Temple's inequality for a quadratic-plus-quartic potential on the line

(a) A particle on the line has H = −d²/dx² + V with V = x⁴/10 + x²/2 (ħ²/2m = 1). E₀ is its lowest energy. Enclose E₀ from the mean and variance of H in simple states, with a proved bound on the next level.
(b) E₀ is its lowest energy among odd states. The rest is as in (a).

Bounds are rounded outwards (lower ones down, upper ones up), and energy variances are rounded up. Gaps and percentages come from the rounded numbers as printed.

(a) The ground state has no node, so work among even states. By symmetry all formulas are written for x > 0.

Let E₁ be the next level in this sector. The harmonic potential V₀ = x² has levels eₙ = 4n + 1. Since
  V − V₀ + 5/8 = x⁴/10 − x²/2 + 5/8 = (1/10)(x² − 5/2)² ≥ 0
min–max gives E₁ ≥ 5 − 5/8 = 35/8.

If E₁ ≥ ρ, then (H − E₀)(H − ρ) ≥ 0, so a state of mean energy η < ρ and variance σ² gives Temple's bounds η − σ²/(ρ − η) ≤ E₀ ≤ η. Take ρ = 35/8.

For ψ = φ = e^(−9x²/20), (H − 9/10)ψ = (x⁴/10 − 31x²/100)φ. Averaging over the normalized φ², ⟨xⁿ⁺²⟩/⟨xⁿ⟩ = 5(n + 1)/9, so ⟨x²⟩ = 5/9, ⟨x⁴⟩ = 25/27, ⟨x⁶⟩ = 625/243 and ⟨x⁸⟩ = 21875/2187. Then
  (ψ, (H − 9/10)ψ) = ⟨x⁴/10 − 31x²/100⟩ = 5/54 − 31/180 = −43/540
  ‖(H − 9/10)ψ‖² = ⟨x⁸/100 − 31x⁶/500 + 961x⁴/10000⟩ = 875/8748 − 155/972 + 961/10800 = 25841/874800
so η = 9/10 − 43/540 = 443/540 and σ² = 25841/874800 − (43/540)² < 0.0232. Thus E₀ ≥ 443/540 − 0.0232/(35/8 − 443/540) > 0.8138.

So 0.8138 ≤ E₀ ≤ 0.8204, a gap of 0.81% of the zero-point energy. Numerically (uncertified) E₀ ≈ 0.81784. On the same scale the lower bound misses it by 0.49%, and the upper by 0.31%. By Eckart's inequality this state has a squared overlap of at least (ρ − η)/(ρ − E₀) ≥ (3839/1080)/(35/8 − 0.8138) ≥ 0.9981 with the true one.

(b) Writing ψ = xf(|x|) makes f a radial function in 3 dimensions, with ∇²f = f″ + 2f′/x and weight x². Below, x stands for |x|.

The harmonic potential V₀ = x² has levels eₙ = 4n + 3. Since
  V − V₀ + 5/8 = x⁴/10 − x²/2 + 5/8 = (1/10)(x² − 5/2)² ≥ 0
min–max gives E₁ ≥ 7 − 5/8 = 51/8.

Take ρ = 51/8.

For f = φ = e^(−x²/2), (H − 3)f = (x⁴/10 − x²/2)φ. Averaging over the normalized φ², ⟨xⁿ⁺²⟩/⟨xⁿ⟩ = (n + 3)/2, so ⟨x²⟩ = 3/2, ⟨x⁴⟩ = 15/4, ⟨x⁶⟩ = 105/8 and ⟨x⁸⟩ = 945/16. Then
  (f, (H − 3)f) = ⟨x⁴/10 − x²/2⟩ = 3/8 − 3/4 = −3/8
  ‖(H − 3)f‖² = ⟨x⁸/100 − x⁶/10 + x⁴/4⟩ = 189/320 − 21/16 + 15/16 = 69/320
so η = 3 − 3/8 = 21/8 and σ² = 69/320 − (3/8)² = 3/40. Thus E₀ ≥ 21/8 − (3/40)/(51/8 − 21/8) = 521/200 = 2.605.

So 2.6050 ≤ E₀ ≤ 2.6250, a gap of 0.76% of the height above the bottom of the well. Numerically (uncertified) E₀ ≈ 2.61723. On the same scale the lower bound misses it by 0.47%, and the upper by 0.30%. By Eckart's inequality this state has a squared overlap of at least (ρ − η)/(ρ − E₀) ≥ (15/4)/(51/8 − 2.605) ≥ 0.9946 with the true one.